A particle in a polyiamond of 34 triangles

·· ·· ▲A ·· ▲B ·· ▲C ·· ··
▼D ▲E ▼F ▲G ▼H ▲I ▼J ▲K ▼L
▲M ▼N ▲O ▼P ▲Q ▼R ▲S ▼T ▲U
▼V ▲W ▼X ▲Y ▼Z ▲a ▼b ▲c ··
·· ▼d ▲e ▼f ▲g ▼h ·· ·· ··

These equilateral triangles of side 1 are joined along their common edges. Bound the lowest eigenvalue λ₁ of the continuum −∇² with hard walls. How fast do the bounds converge?

Bounds are rounded outwards (lower ones down, upper ones up), and the tabulated levels μ are rounded down. Gaps and errors come from the printed numbers.

The area is 17√3/2, so Faber–Krahn gives λ₁ ≥ 1.234. Along the three lattice directions, chord lengths ℓ are at most (5, 5, 4) in I, Q and R; (5, 4, 4) in G, H, O, P, S, Y and Z; (4, 4, 4) in X, a and b. Each chord costs at least π²/ℓ², |∇ψ|² is 2/3 of the three squared derivatives' sum, and no triangle, listed or not, has a smaller Σ1/ℓ² than the first, so λ₁ ≥ (2π²/3)(1/25 + 1/25 + 1/16) ≥ 0.9376.

Crouzeix–Raviart functions are linear on each triangle and match only at edge midpoints. Their lowest level μ obeys μu = 16u − 4s, where s sums u over the other edges of an edge's two triangles. By Collatz–Wielandt, the largest s/u for any positive u on the 41 inner edges bounds μ from below:

edge | u | s | s/u ≤
AF | 26 | 40 + 56 = 96 | 3.693
BH | 33 | 62 + 60 = 122 | 3.697
CJ | 25 | 53 + 37 = 90 | 3.600
DE | 23 | 40 + 43 = 83 | 3.609
EF | 40 | 26 + 23 + 43 + 56 = 148 | 3.700
EN | 43 | 23 + 40 + 33 + 62 = 158 | 3.675
FG | 56 | 26 + 40 + 62 + 79 = 207 | 3.697
GH | 62 | 33 + 56 + 79 + 60 = 228 | 3.678
GP | 79 | 56 + 62 + 82 + 91 = 291 | 3.684
HI | 60 | 33 + 62 + 53 + 74 = 222 | 3.700
IJ | 53 | 25 + 60 + 74 + 37 = 196 | 3.699
IR | 74 | 60 + 53 + 88 + 73 = 274 | 3.703
JK | 37 | 25 + 53 + 20 + 36 = 134 | 3.622
KL | 20 | 37 + 36 = 73 | 3.650
KT | 36 | 37 + 20 + 52 + 24 = 133 | 3.695
MN | 33 | 43 + 16 + 62 = 121 | 3.667
MV | 16 | 33 + 25 = 58 | 3.625
NO | 62 | 43 + 33 + 82 + 71 = 229 | 3.694
OP | 82 | 79 + 62 + 71 + 91 = 303 | 3.696
OX | 71 | 62 + 82 + 51 + 67 = 262 | 3.691
PQ | 91 | 79 + 82 + 88 + 87 = 336 | 3.693
QR | 88 | 74 + 91 + 87 + 73 = 325 | 3.694
QZ | 87 | 91 + 88 + 74 + 68 = 321 | 3.690
RS | 73 | 74 + 88 + 52 + 56 = 270 | 3.699
ST | 52 | 36 + 73 + 56 + 24 = 189 | 3.635
Sb | 56 | 73 + 52 + 52 + 30 = 207 | 3.697
TU | 24 | 36 + 52 = 88 | 3.667
VW | 25 | 16 + 51 + 25 = 92 | 3.680
WX | 51 | 71 + 25 + 25 + 67 = 188 | 3.687
Wd | 25 | 25 + 51 + 14 = 90 | 3.600
XY | 67 | 71 + 51 + 74 + 52 = 248 | 3.702
YZ | 74 | 87 + 67 + 52 + 68 = 274 | 3.703
Yf | 52 | 67 + 74 + 25 + 26 = 192 | 3.693
Za | 68 | 87 + 74 + 52 + 38 = 251 | 3.692
ab | 52 | 56 + 68 + 38 + 30 = 192 | 3.693
ah | 38 | 68 + 52 + 18 = 138 | 3.632
bc | 30 | 56 + 52 = 108 | 3.600
de | 14 | 25 + 25 = 50 | 3.572
ef | 25 | 52 + 14 + 26 = 92 | 3.680
fg | 26 | 52 + 25 + 18 = 95 | 3.654
gh | 18 | 38 + 26 = 64 | 3.556

So μ ≥ 16 − 4×137/37 = 44/37, from IR and YZ. Liu's bound 1/λ₁ ≤ 1/μ + (0.1893h)² allows for what such functions miss on triangles of side h. With h = 1 it gives λ₁ ≥ 1.140. From above, take a continuous piecewise linear ψ with these values on the lattice with h = 1/2, where dots lie on the wall:

             ·       ·       ·
           ·   ·   ·   ·   ·   ·
 ·   ·   ·   3   ·   3   ·   2   ·   ·   ·
   ·   2   6   8   9   8   6   4   1   ·
     ·   7  12  14  14  12   8   4   ·
   ·   6  12  16  18  16  12   6   2   ·
 ·   4  10  15  18  17  14   8   ·   ·   ·
   ·   6  11  15  16  13   8   3   ·
     ·   6  10  12  11   7   ·   ·   ·
       ·   4   6   6   4   ·
         ·   ·   ·   ·   ·

With Σψ² = 4981 and Σψψ′ = 13516 over neighbouring pairs, λ₁ ≤ 32(14943 − 13516)/(14943 + 13516) ≤ 1.605. On finer meshes, the same two methods give:

h | edges | μ | lower | upper | gap/upper | time
1/2 | 184 | 1.39964 | 1.3823 | 1.5954 | 13% | 10 ms
1/4 | 776 | 1.452743 | 1.44803 | 1.52582 | 5.1% | 20 ms
1/8 | 3184 | 1.473016 | 1.47180 | 1.50151 | 2.0% | 50 ms
1/16 | 12896 | 1.48103 | 1.48072 | 1.49249 | 0.79% | 0.8 s (also bounding λ₂ to λ₅)

Given λ₂ ≥ 3.32 from the last mesh, Lehmann–Goerisch with 3289 quartic functions narrows this to 1.486560 ≤ λ₁ ≤ 1.486608.

Against λ₁ ≈ 1.48658, halving h divides the lower bound's error by 2.71, 2.61 and 2.52 in turn, and the upper bound's by 2.77, 2.63 and 2.53. The widest corners are 300°, where ψ grows as r^(3/5), so the factor should tend to 2^(6/5) = 2.30 rather than 4.